Weighted clusters for the spin-1/2 Heisenberg model on the J₁–J₂ Lieb lattice, J = (1, 1)

Spins 1/2 sit on the infinite J₁–J₂ Lieb lattice. Its 2D cell has three sites (A1, A2, B), and B(0,1) is B shifted by (0,1) cells. Each cell's eight bonds form two symmetry classes:
class 1, J₁ = 1: A1–B, A1–B(0,1), A2–B, A2–B(1,0) (first neighbours, making a connected net)
class 2, J₂ = 1: A1–A2, A1–A2(−1,0), A1–A2(0,1), A1–A2(−1,1) (second neighbours, making a connected net)
H = Σ J Sᵢ·Sⱼ counts each bond once, with ħ = 1. Bound the ground-state energy per site, e.

Bounds are rounded outwards (lower ones down, upper ones up). Unless stated otherwise, gaps and percentages come from the printed numbers.

Let c₁, c₂ be the means of ⟨S·S⟩ over each class. Then e = (4/3)c₁ + (4/3)c₂. Adding angular momenta shows 4c₁ + 4c₂ ≥ −2 on a square pyramid (B, A1, A1(0,−1), A2, A2(−1,0)). Multiplying by 1/3 gives e ≥ −0.6667.

Any state bounds e from above. These repeat a unit along the given cell vectors, perhaps with commuting or disjoint gates on top, so that interval arithmetic can evaluate them on the infinite lattice.
optimized unit | repeated by | e ≤
three unentangled spins | (1,0) (0,1) | −0.375 + 10⁻⁶
three spins with 8 commuting gates exp(−iθSᶻSᶻ), one a bond, in local axes | (1,0) (0,1) | −0.4920
one 15-site cluster | (2,−1) (1,2) | −0.4793
one 12-site cluster joined by two 4-site gates | (2,0) (0,2) | −0.5128

For Anderson's cluster bound, spread one cell's total couplings, 4 for c₁ and 4 for c₂, over the matching terms in a cluster, to make an operator W. Averaged over its symmetry copies, ⟨W⟩ = 3e in the ground state, so e ≥ λ/3 for its lowest eigenvalue λ. The weights can be tuned, and other terms added with weights that cancel over equivalent places, since neither changes that average. These are six of 48 clusters tried with tuned weights, each the best trade-off of bound and simplicity in its size range, except V, picked as a weaker contrast:
I, B with its four neighbours: B, A1, A2, A1(0,−1), A2(−1,0)
II, A1 with its six neighbours and one further site: A1, B, B(0,1), A2, A2(−1,0), A2(0,1), A2(−1,1), A1(0,−1)
III, B with its four neighbours and six further sites: B, A1(0,−1), A1, A2, A2(−1,0), B(1,0), B(−1,0), A1(1,−1), A1(−1,−1), A1(1,0), A1(−1,0)
IV, a triangle with its eight neighbours and two further sites: A1, A2, B, A1(0,−1), A2(−1,0), A1(1,0), A2(0,1), B(1,0), B(0,1), A1(1,−1), A2(−1,1), A1(0,1), A2(1,0)
V, B with its four neighbours and eight further sites: B, A1, A2, A1(0,−1), A2(−1,0), A1(1,0), A1(−1,0), A2(0,1), A2(0,−1), A1(1,−1), A1(−1,−1), A2(−1,1), A2(−1,−1)
VI, a class-2 square with its twelve neighbours: A1, A2, A1(1,0), A2(0,1), B, B(1,0), B(0,1), B(1,1), A1(0,1), A1(0,−1), A2(1,0), A2(−1,0), A1(1,1), A1(1,−1), A2(1,1), A2(−1,1)

The table has certified lower bounds on e, with the number of free weights in brackets. The gap is from a row's best bound to the best trial state's energy, relative to that energy's magnitude, 0.5128.
cluster | sites | bonds by class | equal weights | tuned weights | added pair terms | added four-site terms | gap | seconds
I | 5 | 4+4 | −0.6667 | none free | none free | none free | 30% | <0.1
II | 8 | 7+6 | −0.7583 | −0.5875 (6) | −0.5873 (9) | −0.5871 (38) | 14% | 0.4
III | 11 | 10+8 | −0.7445 | −0.5809 (4) | −0.5697 (7) | −0.5684 (33) | 11% | 1
IV | 13 | 12+13 | −0.6267 | −0.5781 (12) | −0.5672 (28) | not run | 11% | 4
V | 13 | 4+16 | −0.7713 | −0.6307 (2) | −0.6302 (4) | −0.6156 (28) | 20% | 7
VI | 16 | 16+16 | −0.6188 | −0.5675 (3) | −0.5603 (6) | not run | 9.3% | 25
On VI, tuned weights close 48% of the gap from −0.6188 and added pair terms 6.8%. The 11 sites of III beat the 13 of V by 0.0472.

Number the sites of VI from 1 to 16. Each row's terms share its weight evenly.
for | terms | equal weight | mean in a ground state of that W | tuned weight
c₁ | 1–5, 1–7, 2–5, 2–6, 3–6, 3–8, 4–7, 4–8 | 2 | −0.214 | 3.2
c₁ | 5–10, 5–12, 6–11, 6–14, 7–9, 7–16, 8–13, 8–15 | 2 | −0.131 | 0.8
c₂ | 1–2, 1–4, 2–3, 3–4 | 1 | −0.138 | 2.1
c₂ | 1–12, 1–16, 2–10, 2–14, 3–11, 3–15, 4–9, 4–13 | 2 | −0.280 | 1.9
c₂ | 9–16, 10–12, 11–14, 13–15 | 1 | −0.468 | 0
Equal weights let c₂ be −0.468 on 9–16 but −0.138 on the equivalent 1–2. Tuning gives these two terms the weights 0 and 0.53, and both means become −0.268 in a mixture of the tuned W's lowest states. For total Sᶻ = 0, 1, 2, 3, 4, W's lowest levels are −1.7027, −1.6861, −1.6561, −1.6152, −1.5552, and no other sector goes below the least of them. With these rounded weights, interval Cholesky factorization proves W ≥ −1.7028, so e ≥ −0.5676. The table's −0.5675 comes from a separate certificate, with the weights tuned to seven decimals.

That optimum still tells apart operators that the lattice makes equivalent. Added terms equalize the sets (a) and (b) in turn, each the best of up to four tried, using two of the three further free weights.
set | added terms | mean just before its turn | weight
(a) | S·S on 1–11, 1–15, 2–9, 2–13, 3–12, 3–16, 4–10, 4–14 | −0.144 | 0.31
(a) | S·S on 9–12, 9–15, 10–11, 10–16, 11–13, 12–14, 13–16, 14–15 | −0.239 | −0.31
(b) | S·S on 1–6, 1–8, 2–7, 2–8, 3–5, 3–7, 4–5, 4–6 | −0.020 | 0.12
(b) | S·S on 5–14, 5–16, 6–10, 6–15, 7–12, 7–13, 8–9, 8–11 | −0.045 | −0.12
The five earlier weights are now 3.24, 0.76, 2.08, 1.92, 0. With this rounding, W ≥ −1.6809, so e ≥ −0.5603, a gain of 0.0073. With unrounded weights, the two steps bring 93% and 7% of the gain.

So −0.5603 ≤ e ≤ −0.5128, which is 0.1378 to 0.1853 below the unentangled state's −0.375. Diagonalizing 18 sites with periods (2,−2) (1,2) gives an uncertified −0.5475.
uncertified mean | optimum of cluster VI | best trial state | difference × coefficient in e
c₁ | −0.1539 | −0.1487 | 0.0069
c₂ | −0.2663 | −0.2359 | 0.0405
The last column adds up to 0.0474, which differs from cluster VI's gap of 0.0475 owing to rounding.

Retuning cluster IV, without added terms, at other values of J₂ gives these bounds, beside its uncertified means:
J₂ | e ≥ | c₁ | c₂
0.25 | −0.4114 | −0.36 | 0.19
0.5 | −0.4366 | −0.26 | −0.13
0.75 | −0.4956 | −0.20 | −0.22
1.25 | −0.6790 | −0.10 | −0.32
1.5 | −0.7901 | −0.08 | −0.34
2 | −1.0228 | −0.06 | −0.36
Used as a trial state at another J₂, the original ground state has energy e + ((4/3)c₂)(J₂ − 1), which can't be below that row's bound. Since e ≤ −0.5128, J₂ = 2 gives c₂ ≥ (−1.0228 + 0.5128)/(4/3) ≥ −0.383 and J₂ = 0.5 gives c₂ ≤ (−0.4366 + 0.5128)/(−2/3) ≤ −0.114.